Density-matrix bounds for singlet isodiazene (H₂NN) as the N1–N2 bond stretches, (10e, 9o)

The model geometry, chosen for the singlet, is planar C2v, with these bond lengths in Å: N1–N2 1.20; N1–H1, N1–H2 1.05. Angle: H1–N1–H2 111°. From there N1–N2 is set to r = 1, 1.2, 1.4, 1.7, 2, 2.4 and 3 Å, the pieces moving rigidly. At each point H is the Coulomb Hamiltonian of 10 electrons in the 9 natural orbitals of a ¹A₁ CASSCF/def2-SVP solution, with 3 inner orbitals (3 a₁) kept full. This finite model is defined by its integrals in double precision, and its lower bounds say nothing about the continuum.

Orbitals at 1.2 Å (C2v labels; main atomic weights):
1 (b₂): N2 2p
2 (a₁): σ(N–N, N–H); N1 2s 54%, N2 2p 28%
3 (a₁): σ(N1–N2); N1 2p 53%, N2 2p 23%
4 (b₂): σ(N–H); N1 2p 54%, H 1s 44%
5 (b₁): π(N1–N2); N1 2p 70%, N2 2p 30%
6 (b₁): π*(N1–N2); N2 2p 64%, N1 2p 29%
7 (b₂): σ*(N–H); H 1s 52%, N1 2p 38%
8 (a₁): σ*(N–N, N–H); H 1s 51%, N1 2s 35%
9 (a₁): σ*(N1–N2); N1 2p 36%, N2 2p 32%

E(r) is H's lowest singlet eigenvalue, in millihartree (mEh) from −109.874 hartree. The correlation energy will mean its depth below the restricted Hartree–Fock solution of H that is reached from Φ, the closed-shell determinant of these orbitals with most weight in that state. How do the lower bounds hold up along this path, and do MP2 or coupled cluster fall below them?

Energy bounds are rounded outwards (lower ones down, upper ones up), and MP2, CCSD and CCSD(T) energies towards E. The bounds' gaps, and the percentages that follow, come from the printed numbers.

⟨H⟩ is linear in the one- and two-electron density matrices (the moments), so its minimum under conditions that every state obeys is a lower bound, here certified in interval arithmetic. The minimizing moments are called the optimum. With annihilators a, occupations n = a†a and their total N, ⟨B†B⟩ ≥ 0 for any linear combination B of monomials aa (D), a†a† (Q) or a†a (G). For aaa (T1) or a†aa (T2), the three-electron terms cancel in ⟨B†B + BB†⟩ ≥ 0. The moments are spin-invariant, and obey the sum rules ⟨X(N − 10)⟩ = ⟨XS_z⟩ = 0 for X = 1 or a†a.

Full CI gives the trial state Ψ (¹A₁), which is numerically exact, so the gaps below are the lower bounds' own slack.
r | natural occupations | weight of Φ | correlation energy | E ≤
1 Å | 1.99 1.98 1.98 1.97 1.96 0.04 0.03 0.03 0.01 | 0.95 | 121 | −19.200
1.2 Å | 1.99 1.98 1.98 1.97 1.95 0.05 0.03 0.03 0.02 | 0.94 | 132 | −134.081
1.4 Å | 1.99 1.98 1.97 1.96 1.93 0.07 0.04 0.03 0.02 | 0.92 | 144 | −103.477
1.7 Å | 1.98 1.98 1.97 1.93 1.86 0.15 0.08 0.03 0.02 | 0.87 | 169 | −15.13
2 Å | 1.98 1.97 1.97 1.92 1.62 0.40 0.08 0.03 0.02 | 0.75 | 203 | 52.08
2.4 Å | 2.00 1.98 1.97 1.97 1.16 0.84 0.03 0.03 0.02 | 0.56 | 285 | 82.215
3 Å | 2.00 1.99 1.97 1.97 1.04 0.96 0.03 0.03 0.01 | 0.50 | 326 | 93.507

Lower bounds, with each gap as a share of the correlation energy:
r | DQ | DQG | DQG+T1 | DQG+T1+T2
1 Å | −663 (532%) | −40.5 (18%) | −26.69 (6.2%) | −19.694 (0.41%)
1.2 Å | −985 (645%) | −157.8 (18%) | −142.87 (6.7%) | −134.762 (0.52%)
1.4 Å | −1254 (799%) | −128.6 (17%) | −113.13 (6.7%) | −104.468 (0.69%)
1.7 Å | −1678 (984%) | −45.4 (18%) | −28.29 (7.8%) | −17.36 (1.3%)
2 Å | −1880 (952%) | 16.4 (18%) | 34.05 (8.9%) | 49.09 (1.5%)
2.4 Å | −1074 (406%) | 64.49 (6.2%) | 76.78 (1.9%) | 81.682 (0.19%)
3 Å | −818 (280%) | 78.81 (4.5%) | 89.19 (1.3%) | 93.115 (0.12%)
mean seconds | 0.3 | 0.5 | 1.2 | 8.4

Next is the DQG optimum, uncertified. An eigenvalue is the least value of a condition's mean square over B with coefficients of norm 1 (– if above −10⁻⁵). At 2 Å, 2.4 Å and 3 Å another singlet is so close that the optimum may resemble a mixture of states.
r | DQG gap | largest difference from Ψ's occupations | T1 eigenvalue | T2 eigenvalue | gap closed by T1
1 Å | 21.3 | 0.020 | −0.0071 | −0.012 | 65%
1.2 Å | 23.719 | 0.024 | −0.0081 | −0.014 | 63%
1.4 Å | 25.123 | 0.025 | −0.011 | −0.017 | 62%
1.7 Å | 30.27 | 0.051 | −0.015 | −0.022 | 57%
2 Å | 35.68 | 0.090 | −0.024 | −0.037 | 49%
2.4 Å | 17.725 | 0.037 | −0.010 | −0.016 | 69%
3 Å | 14.697 | 0.012 | −0.0083 | −0.015 | 71%

At 1.2 Å, Ψ has the leading weights |222220000⟩ 0.937, |222202000⟩ 0.015, |221211001⟩ 0.0062 (digits are occupations of that point's natural orbitals, in order). The DQG optimum violates T1, for example on orbitals 1 [N2 2p], 4 [σ(N–H)] and 7 [σ*(N–H)]. For B = a₇↑a₄↑a₁↑ (braces are anticommutators), {B†, B} = n₁↑n₄↑n₇↑ + (1−n₁↑)(1−n₄↑)(1−n₇↑) = 1 − n₁↑ − n₄↑ − n₇↑ + n₁↑n₄↑ + n₁↑n₇↑ + n₄↑n₇↑ has the mean 0.002 in Ψ, but −0.003 in that optimum. Alone, this inequality gains next to nothing.

That optimum also violates T2, for example on orbitals 5 [π(N1–N2)], 7 [σ*(N–H)] and 8 [σ*(N–N, N–H)]. Take B₁ = a†₈↓a₇↑a₅↓ and B₂ = a†₇↓a₈↑a₅↓.
rounded mean of | Ψ | DQG
{B₁†, B₁} = n₅↓n₇↑(1−n₈↓) + (1−n₅↓)(1−n₇↑)n₈↓ = n₈↓ + n₅↓n₇↑ − n₅↓n₈↓ − n₇↑n₈↓ | 0.0103 | 0.0129
{B₂†, B₂} = n₅↓(1−n₇↓)n₈↑ + (1−n₅↓)n₇↓(1−n₈↑) | 0.0088 | 0.0000
{B₁†, B₂} = −[n₅↓ + (1−n₅↓)]a†₇↑a†₇↓a₈↓a₈↑ = −a†₇↑a†₇↓a₈↓a₈↑ | −0.0046 | −0.0052
In the last column B₂ has a mean square of about zero, which by Cauchy–Schwarz leaves no room for such a cross term. For B = B₁ + 2B₂, ⟨B†B + BB†⟩ = 0.0129 + 4×0.0000 − 4×0.0052 = −0.0079, against 0.0271 in Ψ. Alone, this 2×2 block gains next to nothing.

At 2 Å, where the DQG gap is largest in mEh, Ψ has the leading weights |222220000⟩ 0.746, |222202000⟩ 0.158, |222111100⟩ 0.030. The DQG optimum violates T2, for example on orbitals 4 [σ(N1–N2)], 6 [π*(N1–N2)] and 7 [σ*(N1–N2)]. Take B₁ = a†₄↓a₆↑a₄↑ and B₂ = a†₇↓a₇↑a₆↑.
rounded mean of | Ψ | DQG
{B₁†, B₁} = n₄↑(1−n₄↓)n₆↑ + (1−n₄↑)n₄↓(1−n₆↑) = n₄↓ − n₄↑n₄↓ + n₄↑n₆↑ − n₄↓n₆↑ | 0.029 | 0.040
{B₂†, B₂} = n₆↑n₇↑(1−n₇↓) + (1−n₆↑)(1−n₇↑)n₇↓ | 0.012 | −0.002
{B₁†, B₂} = −[n₆↑ + (1−n₆↑)]a†₄↑a†₇↓a₇↑a₄↓ = −a†₄↑a†₇↓a₇↑a₄↓ | 0.016 | 0.019
The last column's −0.002 for B₂ is already impossible, and the cross term makes it worse. For B = B₁ − 2B₂, ⟨B†B + BB†⟩ = 0.040 − 4×0.002 − 4×0.019 = −0.044, against 0.013 in Ψ. Alone, this 2×2 block gives E ≥ 16.9, closing 1.4% of the gap.

That optimum also violates T1, for example on orbitals 2 [mixed], 4 [σ(N1–N2)] and 7 [σ*(N1–N2)]. For B = a₇↑a₄↑a₂↓, {B†, B} = n₂↓n₄↑n₇↑ + (1−n₂↓)(1−n₄↑)(1−n₇↑) = 1 − n₂↓ − n₄↑ − n₇↑ + n₂↓n₄↑ + n₂↓n₇↑ + n₄↑n₇↑ has the mean 0.005 in Ψ, but −0.005 in that optimum. Alone, this inequality gains next to nothing.

At 3 Å, Ψ has the leading weights |222220000⟩ 0.503, |222202000⟩ 0.461, |221120110⟩ 0.0043. The DQG optimum violates T1, for example on orbitals 2 [on N1], 4 [σ(N–H)] and 8 [σ*(N–H)]. Take B₁ = a₄↑a₂↓a₂↑ and B₂ = a₈↓a₈↑a₄↑.
rounded mean of | Ψ | DQG
{B₁†, B₁} = n₂↑n₂↓n₄↑ + (1−n₂↑)(1−n₂↓)(1−n₄↑) = 1 − n₂↑ − n₂↓ − n₄↑ + n₂↑n₂↓ + n₂↑n₄↑ + n₂↓n₄↑ | 0.9757 | 0.9767
{B₂†, B₂} = n₄↑n₈↑n₈↓ + (1−n₄↑)(1−n₈↑)(1−n₈↓) | 0.0029 | 0.0027
{B₁†, B₂} = [n₄↑ + (1−n₄↑)]a†₂↑a†₂↓a₈↓a₈↑ = a†₂↑a†₂↓a₈↓a₈↑ | −0.0231 | −0.0663
In the last column the cross term's size exceeds the Cauchy–Schwarz limit √(0.9767×0.0027) = 0.0514. For B = B₁ + 11B₂, ⟨B†B + BB†⟩ = 0.9767 + 121×0.0027 − 22×0.0663 = −0.1552, against 0.8184 in Ψ. Alone, this 2×2 block, the better of two tried, gives E ≥ 78.87, closing 0.4% of the gap.

MP2, CCSD (iterated from the CISD amplitudes) and CCSD(T) are floating-point values for the same H, on the restricted Hartree–Fock solution that Φ relaxes to. A value below a lower bound is marked with the first rung that shows it. A ? means that the printed bounds do not decide. Unmarked values lie above E.
r | HOMO–LUMO gap (hartree) | MP2 | CCSD | CCSD(T)
1 Å | 0.77 | −1.9 | −17.72 | −18.75
1.2 Å | 0.68 | −115.3 | −132.42 | −133.41
1.4 Å | 0.63 | −84.7 | −100.9 | −102.44
1.7 Å | 0.53 | 17.3 | −6.2 | −14.40
2 Å | 0.41 | 144.0 | 78.7 | 14.9 < DQG
2.4 Å | 0.24 | 141.8 | 82.78 | 81.12 < DQG+T1+T2
3 Å | 0.18 | 131.2 | 93.478 ? | 93.25 ?
CCSD(T) is below this H's exact energy at 2 Å and 2.4 Å, at 2 Å by at least 49.09 − 14.9 = 34.19 mEh (17% of the correlation energy).

One point's lower bound and another's upper bound enclose E(3 Å) − E(1.2 Å), which the trial energies put at 227.588.
conditions | at least | at most | width over that
DQG | 78.81 − (−134.081) = 212.891 | 93.507 − (−157.8) = 251.307 | 17%
DQG+T1 | 89.19 − (−134.081) = 223.271 | 93.507 − (−142.87) = 236.377 | 5.8%
DQG+T1+T2 | 93.115 − (−134.081) = 227.196 | 93.507 − (−134.762) = 228.269 | 0.47%
DQG proves that 1.2 Å is the lowest of these points in this orbital space, whereas DQ cannot rule out 1 Å, 1.4 Å, 1.7 Å, 2 Å, 2.4 Å or 3 Å.